Glauber dynamics of the Ising model with mixed couplings on the ruby lattice 3.4.6.4

Every site of the ruby lattice 3.4.6.4 (each site has 2 hexagon bonds and 2 triangle bonds) has a spin + or −. A configuration's weight has a factor 5/3 per hexagon bond with equal spins and 3/5 per triangle bond with equal spins. At rate 1 each site is redrawn given the rest. Bound the generator's least nonzero decay rate Δ, for all large periodic systems whose sides are multiples of 6 cells.

All bounds and ranges are rounded outwards (lower limits down, upper ones up). The percentage width comes from the printed bounds.

Dobrushin's bound. A one-site difference between two coupled copies heals at rate 1. It spreads to a neighbour no faster than its influence, the total variation by which it changes that neighbour's law. So Δ ≥ 1 − Σ influence. Throughout, outside neighbours are treated as independent, even if shared or adjacent, which only adds cases. A site's law, as one neighbour (the partner) changes, with one row for each value of its odds:
other neighbours | odds +:− without the partner | P(+) if the partner is +, − | influence
hexagon bond:
hexagon +, triangle ++ | 3:5 | 1/2, 9/34 | 4/17
hexagon +, triangle +− | 5:3 | 25/34, 1/2 | 4/17
hexagon +, triangle −− | 125:27 | 625/706, 25/34 | 900/6001
hexagon −, triangle ++ | 27:125 | 9/34, 81/706 | 900/6001
triangle bond:
hexagon ++, triangle + | 5:3 | 1/2, 25/34 | 4/17
hexagon ++, triangle − | 125:27 | 25/34, 625/706 | 900/6001
hexagon +−, triangle + | 3:5 | 9/34, 1/2 | 4/17
hexagon −−, triangle + | 27:125 | 81/706, 9/34 | 900/6001
Here 1 − (2·4/17 + 2·4/17) gives Δ ≥ 1/17.

Pairs. Minus the generator is a sum H of projectors hₓ = 1 − (conditional average over site x), which commute unless adjacent, so H² ≥ H + Σ{h,h′} over bonds. Also {h,h′} ≥ −c(h + h′), with c the two sites' maximal correlation given the rest. The largest distinct values:
bond | their odds without each other | joint weights | c²
hexagon | 3:5, 3:5 | [[9,9], [9,25]] | 144²/(18·34·18·34) = 16/289
triangle | 5:3, 5:3 | [[25,25], [25,9]] | 400²/(50·34·50·34) = 16/289
So the largest c on each bond equals the largest influence, and this gains nothing on Dobrushin.

The coefficient of h may depend on the other sites, which h leaves alone. An exact check shows {h,h′} + ah + a′h′ ≥ 0 with these a, listed by the site's odds without its partner, for partner +, −:
hexagon bond: 3:5 → 0.226, 0.255; 5:3 → 0.255, 0.226; 125:27 → 0.226, 0.139; 27:125 → 0.139, 0.226
triangle bond: 5:3 → 0.226, 0.255; 125:27 → 0.139, 0.226; 27:125 → 0.226, 0.139; 3:5 → 0.255, 0.226
Over its bonds, a site's a add up, for example, to 2·0.226 + 2·0.226 = 0.904 amid hexagon ++, triangle ++; 2·0.255 + 0.255 + 0.139 = 0.904 amid hexagon ++, triangle +−; 0.255 + 0.139 + 2·0.255 = 0.904 amid hexagon +−, triangle ++; 0.226 + 0.226 + 0.226 + 0.226 = 0.904 amid hexagon +−, triangle +−; 0.255 + 0.139 + 2·0.255 = 0.904 amid hexagon +−, triangle −−; 2·0.255 + 0.139 + 0.255 = 0.904 amid hexagon −−, triangle +−; 2·0.226 + 2·0.226 = 0.904 amid hexagon −−, triangle −−. The largest possible sum is 0.904, so Δ ≥ 0.096.

Clusters. A semidefinite program shares the products in H² among the bonds and the connected sets of k sites, so that each set's Σb{h,h′} + Σah is ≥ 0 for every boundary. Then Δ ≥ 1 − Σa, summed over the sets that contain a site.
k | shapes | boundary cases | Δ ≥ (each a constant) | Δ ≥ (each a depends on the neighbours) | unknowns in the latter | seconds
2 | 2 | 20 | 0.0588 | 0.0989 | 16 | 0.02
3 | 3 | 108 | 0.294 | 0.329 | 76 | 0.1
4 | 7 | 553 | 0.305 | 0.336 | 217 | 4
Without the positive products of non-neighbours, k = 4 gives 0.331.

Upper bound. Δ ≤ ⟨H²⟩/⟨H⟩ for any test function. Take Σεₓuₓ, with u = 1, −1 on +, − and ε having phases in multiples of π/3 whose differences have mean cosine 1 on hexagon bonds and −1/2 on triangle bonds (averaging over the pattern's symmetric images gives every such bond that mean). With dₓ = hₓuₓ, the ratio is 1 + 2Σ_bonds Re(ε*ε′)⟨dd′⟩/Σ_sites |ε|²⟨d²⟩. Each average lies between its extremes over all boundary conditions of a surrounding patch:
patch | ⟨d²⟩ | ⟨dd′⟩ hexagon | ⟨dd′⟩ triangle | Δ ≤
8 sites (0.02 s) | 0.733 to 0.836 | −0.185 to −0.149 | 0.15 to 0.183 | 0.465
10 sites (0.02 s) | 0.758 to 0.824 | −0.179 to −0.153 | 0.158 to 0.175 | 0.437
14 sites (0.04 s) | 0.785 to 0.816 | −0.177 to −0.164 | 0.162 to 0.171 | 0.400
20 sites (0.6 s) | 0.795 to 0.808 | −0.175 to −0.17 | 0.165 to 0.17 | 0.375
Per cell, the last is 1 + (−12·0.17 − 6·0.165)/(6·0.808). So 0.336 ≤ Δ ≤ 0.375, a width of 10% of the upper bound.